A spin-8 Bose gas with collision energies 3, 3, 4, 7, 4, 6, 6, 0, 6: bounds for all particle numbers

N bosons of spin f = 8 share one spatial mode, so each has 17 states. With n_F the number of pairs of total spin F = 0, 2, 4, 6, 8, 10, 12, 14, 16,
H = 3 n₀ + 3 n₂ + 4 n₄ + 7 n₆ + 4 n₈ + 6 n₁₀ + 6 n₁₂ + 6 n₁₆.
Bound the ground-state energy E_N for every N, and the energy per pair e = lim 2E_N/N².

Bounds are rounded outwards (lower ones down, upper ones up), and the certificate's constant and x_F terms down. Gaps and percentages come from the printed numbers, and pair fractions are rounded to sum to 1.

The energy per pair is linear in the fractions x_F of pairs with each F, and any condensate bounds it from above. In one Zeeman state the x_F are squared Clebsch–Gordan coefficients, and the energies are about 6 for |8⟩, 3.097 for |7⟩, 4.495 for |6⟩, 4.826 for |5⟩, 4.526 for |4⟩, 5.009 for |3⟩, 4.720 for |2⟩, 4.541 for |1⟩ and 4.502 for |0⟩. The lowest has x = (0, 0, 0, 0, 0, 0, 0, 15/31, 16/31). Among all superpositions of two Zeeman states, the following have the two lowest interior minima. The state √p |7⟩ + √(1 − p) |2⟩ has at most (96/31) p² + 4.7199 (1 − p)² + (566/93) p(1 − p), which is at most 3.096 at p = 0.969. The state √p |8⟩ + √(1 − p) |4⟩ has at most 6 p² + 4.5259 (1 − p)² + (284/93) p(1 − p), which is at most 3.323 at p = 0.401. Varying all 17 amplitudes gives e ≤ 3.095, with x ≈ (0, <10⁻⁵, 0.00031, 0.00002, 0.00020, 0.03128, 0.00064, 0.48405, 0.48350).

For k = 1, …, 16, the rank-k multipole's square, N + 2 Σ R_k(F) n_F with the 6j symbol R_k(F) = 17{8 8 F; 8 8 k}, isn't negative. So G_k = Σ R_k(F) x_F ≥ −1/(N − 1), which tends to 0. Minimizing over the x_F under such conditions bounds e from below. Start from e ≥ 0 at x₁₄ = 1, and each time impose the violated one that gains most. Only the closest runners-up are named.
1. G₃ = (−1596 x₀ − 1211 x₂ − 469 x₄ + 301 x₆ + 714 x₈ + 505 x₁₀ − 231 x₁₂ − 735 x₁₄ + 784 x₁₆)/1596 is −35/76 there. Imposing G₃ ≥ 0 gives e ≥ 2.028, at x₈ = 35/69 and x₁₄ = 34/69. In its place, G₄ (which was −0.29) would give 0.665 and G₂ (which was −0.18) would give 0.461.
2. G₄ = (8892 x₀ + 5421 x₂ − 217 x₄ − 3759 x₆ − 2466 x₈ + 1885 x₁₀ + 3081 x₁₂ − 2535 x₁₄ + 2704 x₁₆)/8892 is −0.281 there. Imposing G₄ ≥ 0 gives e ≥ 2.903, at x₁₄ = 16/31 and x₁₆ = 15/31. In its place, G₁₁ (which was −0.15) would give 2.773, G₂ (which was −0.16) would give 2.369 and G₅ (which was −0.027) would give 2.183.
All 16 now hold. As Σ x_F = 1,
3 x₀ + 3 x₂ + 4 x₄ + 7 x₆ + 4 x₈ + 6 x₁₀ + 6 x₁₂ + 6 x₁₆ ≥ 2.9026 + 4.38 G₃ + 3.11 G₄ + 1.3674 x₀ + 1.5248 x₂ + 2.4604 x₄ + 4.586 x₆ + 1.0522 x₁₀ + 2.6537 x₁₂,
so for every N, 2.9026 N(N − 1) − 7.49 N ≤ 2E_N ≤ 3.095 N(N − 1). This certificate is rounded. The unrounded one, which isn't printed, proves the stronger 2.903.

Unrounded, the best condensate has, for k ≤ 8, G₁ ≈ 0.64, G₂ ≈ 0.24, G₃ ≈ 0.024, G₄ ≈ 0.016, G₅ ≈ 0.11, G₆ ≈ 0.20, G₇ ≈ 0.22, G₈ ≈ 0.15. With its energy rounded up to 3.095, the excess of 0.1924 over 2.9026 comes from the certificate's terms (multiplier times value in the unrounded state), led by 4.38·0.0244 for G₃ (56%), 3.11·0.0158 for G₄ (26%) and 1.0522·0.0313 for x₁₀ (17%).

Any q of the bosons have at least the q-particle ground energy, so that energy per pair also bounds e. It can be taken for the plain H, or after subtracting the best multiples of the G_k.
q | levels | e ≥, plain | e ≥, with G_k | gap | time
2 | 9 | 0.000 | 2.903 | 14% | 2 ms
3 | 41 | 1.548 | 2.903 | 14% | 0.1 s
4 | 177 | 2.017 | 2.903 | 14% | 0.1 s
Gaps are shares of 229/51 − 3.095, the gain over the mean pair energy. So 2.903 ≤ e ≤ 3.095, with the lower bound from the unrounded certificate. With the energy capped at that upper bound, the linear program proves that the optimal condensate has x₀ ≤ 0.016 and a spin per boson, √(72 G₁), of 4.60 to 7.00.

At finite N, the bounds on E_N are:
N | ≥ (same certificate) | ≥ (linear program at this N) | ≤ (diagonalization) | ≤ (condensate)
4 | 2.4 | 3.3 | 12.2 | 18.6
5 | 10.3 | 10.3 | 22.5 | 31.0
6 | 21.0 | 21.0 | 36.4 | 46.5
8 | 51.3 | 51.3 | 73.5 | 86.7